The spinless Salpeter equation for two massless quarks in a hybrid string potential

In the continuum in three dimensions (ħ = c = 1, r in GeV⁻¹), H = 2|p| + V(r), with V = √(1.25 + 0.04r²) + 0.05/r. Bound the lowest level E for ℓ = 0, 1 and 3. Gaps are relative to the kinetic energy.

Bounds are rounded outwards (lower ones down, upper ones up). Gaps and other percentages come from the printed numbers.

Two local substitutes for the root give lower bounds. One is Herbst's inequality, which in the sector ℓ is |p| ≥ C/r with C = 2Γ(ℓ/2 + 1)²/Γ(ℓ/2 + ½)². The other uses that the square root is operator monotone: for any φ(r), p² ≥ M = φ′ + (2ℓ + 2)φ/r − φ², so H ≥ V + 2√M if M ≥ 0. From above, the root lies below each tangent (p² + μ²)/(2μ), which gives a Schrödinger operator, and Ritz's method can take it exactly in momentum space. All bounds are proved in interval arithmetic. Brackets show the gap to the best bound on the other side.

For ℓ = 0, where the kinetic energy is about 0.565 (uncertified):
- With C = 2/π, V + 2C/r ≥ 1.6971, with its minimum at r ≈ 3.5, so E ≥ 1.697 (61%).
- φ = 0.99r/(25 + r²) gives M = 2.97/(25 + r²) − 2.9601r²/(25 + r²)² and E ≥ 1.792 (44%), tightest at r ≈ 3.0.
- φ = 0.99r/(25 + r²) + 0.1e^(−0.2r) gives M = 0.2e^(−0.2r)/r − 0.02e^(−0.2r) − 0.01e^(−0.4r) + 2.97/(25 + r²) − 0.198r e^(−0.2r)/(25 + r²) − 2.9601r²/(25 + r²)² and E ≥ 1.820 (39%), tightest at r ≈ 3.9.
- The best φ solves a Klein–Gordon problem: a validated node count shows p² ≥ max(1.915 − V, 0)²/4, so E ≥ 1.915 (22%).
- The tangent μ = 0.3 adds 0.3 to the level of p²/0.3 + V, at most 1.7923, so E ≤ 2.093 (32%).
- The radial function e^(−0.34r) has ⟨V⟩ ≈ 1.48984 and ⟨p²⟩ = 0.1156, so Jensen's inequality would put its kinetic term below 0.6800. Its momentum density, ∝ p²/(p² + 0.1156)⁴, gives about 0.57720, so E ≤ 2.068 (27%).
- Polynomials of 4, 6 and 8 terms times e^(−0.5r) give E ≤ 2.04020, 2.03935 and 2.03934 (1.1 s).
So 1.915 ≤ E ≤ 2.03934, a gap of 22%. The last Ritz step gained under 0.1% of that.

For ℓ = 1, where the kinetic energy is about 0.797 (uncertified):
- With C = π/2, V + 2C/r ≥ 2.138, with its minimum at r ≈ 4.9, so E ≥ 2.138 (35%).
- φ = 2.9r/(25 + r²) gives M = 14.5/(25 + r²) − 14.21r²/(25 + r²)² and E ≥ 2.274 (18%), tightest at r ≈ 5.4.
- φ = 2.99r/(25 + r²) − 0.08r e^(−0.5r) gives M = −0.4e^(−0.5r) + 0.04r e^(−0.5r) + 14.95/(25 + r²) − 0.0064r²e^(−r) + 0.4784r²e^(−0.5r)/(25 + r²) − 14.9201r²/(25 + r²)² and E ≥ 2.289 (16%), tightest at r ≈ 5.2.
- The best φ gives E ≥ 2.373 (5.3%).
- The tangent μ = 0.41 adds 0.41 to the level of p²/0.41 + V, at most 2.0515, so E ≤ 2.462 (11%).
- The radial function r e^(−0.44r) has ⟨V⟩ ≈ 1.6418 and ⟨p²⟩ = 0.1936, so Jensen's inequality would put its kinetic term below 0.8800. Its momentum density, ∝ p⁴/(p² + 0.1936)⁶, gives about 0.7968, so E ≤ 2.439 (8.3%).
- Polynomials of 4, 6 and 8 terms times r e^(−0.6r) give E ≤ 2.41635, 2.41562 and 2.41561 (1.5 s).
So 2.373 ≤ E ≤ 2.41561, a gap of 5.3%. The last Ritz step gained under 0.1% of that.

For ℓ = 3, where the kinetic energy is about 1.16 (uncertified):
- With C = 9π/8, V + 2C/r ≥ 2.807, with its minimum at r ≈ 6.8, so E ≥ 2.80 (19%).
- φ = 6r/(25 + r²) gives M = 54/(25 + r²) − 48r²/(25 + r²)² and E ≥ 2.88 (12%), tightest at r ≈ 7.5.
- φ = r/(25 + r²) + 0.109r e^(−0.1r) gives M = 0.981e^(−0.1r) − 0.0109r e^(−0.1r) − 0.011881r²e^(−0.2r) + 9/(25 + r²) − 0.218r²e^(−0.1r)/(25 + r²) − 3r²/(25 + r²)² and E ≥ 2.943 (6.5%), tightest at r ≈ 6.5.
- The best φ gives E ≥ 3.006 (1.1%).
- The tangent μ = 0.59 adds 0.59 to the level of p²/0.59 + V, at most 2.4667, so E ≤ 3.057 (4.4%).
- The radial function r³ e^(−0.61r) has ⟨V⟩ ≈ 1.8819 and ⟨p²⟩ = 0.3721, so Jensen's inequality would put its kinetic term below 1.2200. Its momentum density, ∝ p⁸/(p² + 0.3721)¹⁰, gives about 1.1542, so E ≤ 3.037 (2.7%).
- Polynomials of 4, 6 and 8 terms times r³ e^(−r) give E ≤ 3.01889, 3.01885 and 3.01883 (1.7 s).
So 3.006 ≤ E ≤ 3.01883, a gap of 1.1%. The last Ritz step gained 0.16% of that.

The step from ℓ = 0 to ℓ = 1 is therefore between 0.33 and 0.51 GeV.